Weighted clusters for the spin-1/2 XXZ model on a bond-depleted body-centred cubic lattice, J = (1, 1), Δ = 3

Spins 1/2 sit on an infinite body-centred cubic lattice with 1/2 of its bonds removed. Its 3D cell has six sites (A1 to A3, B1 to B3), and B3(0,0,−1) is B3 shifted by (0,0,−1) cells. Each cell's twelve bonds form two symmetry classes:
class 1, J₁ = 1: A1–B1, A1–B2, A2–B1, A2–B3(0,0,−1), A3–B2, A3–B3 (making chains)
class 2, J₂ = 1: A1–B1(0,1,0), A1–B2(1,0,0), A2–B1(0,1,0), A2–B3(−1,−1,−1), A3–B2(1,0,0), A3–B3(−1,−1,0) (making chains)
H = Σ J (SˣᵢSˣⱼ + SʸᵢSʸⱼ + Δ SᶻᵢSᶻⱼ) counts each bond once, with Δ = 3 and ħ = 1. Bound the ground-state energy per site, e.

Bounds are rounded outwards (lower ones down, upper ones up). Gaps and percentages come from the printed numbers.

Let t₁, t₂ be the means of ⟨SˣSˣ + SʸSʸ⟩ over each class and z₁, z₂ those of ⟨SᶻSᶻ⟩ over each class. Then e = t₁ + t₂ + 3z₁ + 3z₂. One bond splits by its total Sᶻ, with levels −1.25, −0.25, 0.75. Term by term, e ≥ −2 × 1.25 = −2.5000.

Any state bounds e from above. These repeat a unit along the given cell vectors, perhaps with commuting or disjoint gates on top, so that interval arithmetic can evaluate them on the infinite lattice.
optimized unit | repeated by | e ≤
six unentangled spins | (1,0,0) (0,1,0) (0,0,1) | −1.5 + 10⁻⁶
six spins with 12 commuting gates exp(−iθSᶻSᶻ), one a bond, in local axes | (1,0,0) (0,1,0) (0,0,1) | −1.5542
one 16-site and one 8-site cluster | (2,0,0) (0,2,0) (0,0,1) | −1.5334
one 16-site and one 8-site cluster joined by six 4-site gates | (2,0,0) (0,2,0) (0,0,1) | −1.5533

For Anderson's cluster bound, spread one cell's total couplings, 6 for t₁, 6 for t₂, 18 for z₁ and 18 for z₂, over the matching terms in a cluster, to make an operator W. Averaged over its symmetry copies, ⟨W⟩ = 6e in the ground state, so e ≥ λ/6 for its lowest eigenvalue λ. The weights can be tuned, and other terms added with weights that cancel over equivalent places, since neither changes that average. These are six of 50 clusters tried with tuned weights, each the best trade-off of bound and simplicity in its size range, except V, picked as a weaker contrast:
I, A1 with its four neighbours: A1, B1, B2, B1(0,1,0), B2(1,0,0)
II, a class-1 bond with five of its six neighbours: A1, B1, A2, B1(0,1,0), B2, B2(1,0,0), A1(0,−1,0)
III, a class-1 bond with its six neighbours and one further site: A1, B1, A2, B1(0,1,0), B2, B2(1,0,0), A1(0,−1,0), A2(0,−1,0), B1(0,−1,0)
IV, a class-1 bond with its six neighbours and four further sites: A1, B1, A2, B1(0,1,0), B2, B2(1,0,0), A1(0,−1,0), A2(0,−1,0), A3, B1(0,−1,0), B3(0,0,−1), B2(0,−1,0)
V, an octagon with four of its 16 neighbours: A1, B1, A1(0,−1,0), B2(0,−1,0), A1(−1,−1,0), B1(−1,0,0), A1(−1,0,0), B2, A2, A3, B1(0,1,0), B2(1,0,0)
VI, A1 with its four neighbours and nine further sites: A1, B1, B2, B1(0,1,0), B2(1,0,0), A2, A3, A1(1,0,0), A1(0,1,0), B1(1,1,0), B2(1,1,0), A1(1,1,0), A1(−1,0,0), A1(0,−1,0)

The table has certified lower bounds on e, with the number of free weights in brackets. The gap is from a row's best bound to the best trial state's energy, relative to that energy's magnitude, 1.5542.
cluster | sites | bonds by class | equal weights | tuned weights | added pair terms | added four-site terms | gap | seconds
I | 5 | 2+2 | −1.6062 | none free | none free | none free | 3.3% | <0.1
II | 7 | 3+4 | −1.6113 | −1.5799 (10) | −1.5781 (14) | −1.5774 (39) | 1.5% | 0.4
III | 9 | 5+5 | −1.6120 | −1.5685 (16) | −1.5581 (32) | not run | 0.25% | 1
IV | 12 | 8+6 | −1.6114 | −1.5635 (24) | −1.5567 (68) | not run | 0.16% | 59
V | 12 | 6+8 | −1.6268 | −1.5755 (10) | −1.5706 (24) | not run | 1.1% | 5
VI | 14 | 8+8 | −1.6184 | −1.5677 (12) | −1.5670 (38) | not run | 0.82% | 30
On IV, tuned weights close 84% of the gap from −1.6114 and added pair terms 12%. The 9 sites of III beat the 12 of V by 0.0125.

Number the sites of II from 1 to 7. Each row's terms share its weight evenly.
for | terms | equal weight | mean in a ground state of that W | tuned weight
t₁ | 1–2 | 2 | −0.077 | 2.36
t₁ | 1–5 | 2 | −0.132 | 3.09
t₁ | 2–3 | 2 | −0.128 | 0.55
t₂ | 1–4 | 1.5 | −0.073 | 0.93
t₂ | 1–6 | 1.5 | −0.089 | 2.43
t₂ | 2–7 | 1.5 | −0.128 | 1.2
t₂ | 3–4 | 1.5 | −0.149 | 1.44
z₁ | 1–2 | 6 | −0.220 | 12.49
z₁ | 1–5 | 6 | −0.239 | 0.76
z₁ | 2–3 | 6 | −0.229 | 4.75
z₂ | 1–4 | 4.5 | −0.224 | 18.36
z₂ | 1–6 | 4.5 | −0.234 | 4.26
z₂ | 2–7 | 4.5 | −0.238 | 0.03
z₂ | 3–4 | 4.5 | −0.239 | −4.65
Equal weights let t₂ be −0.149 on 3–4 but −0.073 on the equivalent 1–4. Tuning gives these two terms the weights 1.4 and 0.93, and both means become −0.077 in a mixture of the tuned W's lowest states. For total Sᶻ = 1/2, 3/2, 5/2, 7/2, W's lowest levels are −9.4790, −9.4793, −9.3223, 9.0000. With these rounded weights, interval Cholesky factorization proves W ≥ −9.4793, so e ≥ −1.5799.

That optimum still tells apart operators that the lattice makes equivalent. Added terms equalize the set below, the best of up to four tried, using one of the four further free weights.
added terms | mean beforehand | weight
Sᶻ₂Sᶻ₄ | 0.235 | −9.31
Sᶻ₅Sᶻ₆ | 0.238 | 9.31
The 14 earlier weights are now 3.63, 1.36, 1.01, 2.56, 1.08, 1.12, 1.24, 5.18, 10.88, 1.94, 7.89, 12.08, 0.02, −1.99. With this rounding, W ≥ −9.4688, so e ≥ −1.5782, a gain of 0.0017. The table's −1.5781 comes from a separate certificate, with all 14 free weights tuned to seven decimals.

The best lower bound is the table's entry for IV with added pair terms, whose certificate isn't printed. So −1.5567 ≤ e ≤ −1.5542, which is 0.0542 to 0.0567 below the unentangled state's −1.5. Quantum Monte Carlo on 864 sites at temperature 1/40 gives an uncertified −1.5552 ± 0.0002.
uncertified mean | optimum of cluster IV | best trial state | difference × coefficient in e
t₁ | −0.0577 | −0.0530 | 0.0047
t₂ | −0.0582 | −0.0530 | 0.0052
z₁ | −0.2401 | −0.2414 | −0.0039
z₂ | −0.2402 | −0.2414 | −0.0036
The last column adds up to 0.0024, which differs from cluster IV's gap of 0.0025 owing to rounding.

Retuning cluster IV, without added terms, at other values of Δ gives these bounds, beside its uncertified means:
Δ | e ≥ | t₁ | t₂ | z₁ | z₂
0 | −0.5773 | −0.29 | −0.29 | −0.05 | −0.06
1 | −0.7307 | −0.23 | −0.25 | −0.12 | −0.13
2 | −1.0996 | −0.10 | −0.11 | −0.22 | −0.22
4 | −2.0469 | −0.04 | −0.05 | −0.24 | −0.24
5 | −2.5373 | −0.04 | −0.04 | −0.25 | −0.25
7 | −3.5269 | −0.03 | −0.03 | −0.25 | −0.25
Used as a trial state at another Δ, the original ground state has energy e + (z₁ + z₂)(Δ − 3), which can't be below that row's bound. Since e ≤ −1.5542, Δ = 5 gives z₁ + z₂ ≥ (−2.5373 + 1.5542)/2 ≥ −0.492 and Δ = 2 gives z₁ + z₂ ≤ (−1.0996 + 1.5542)/(−1) ≤ −0.454.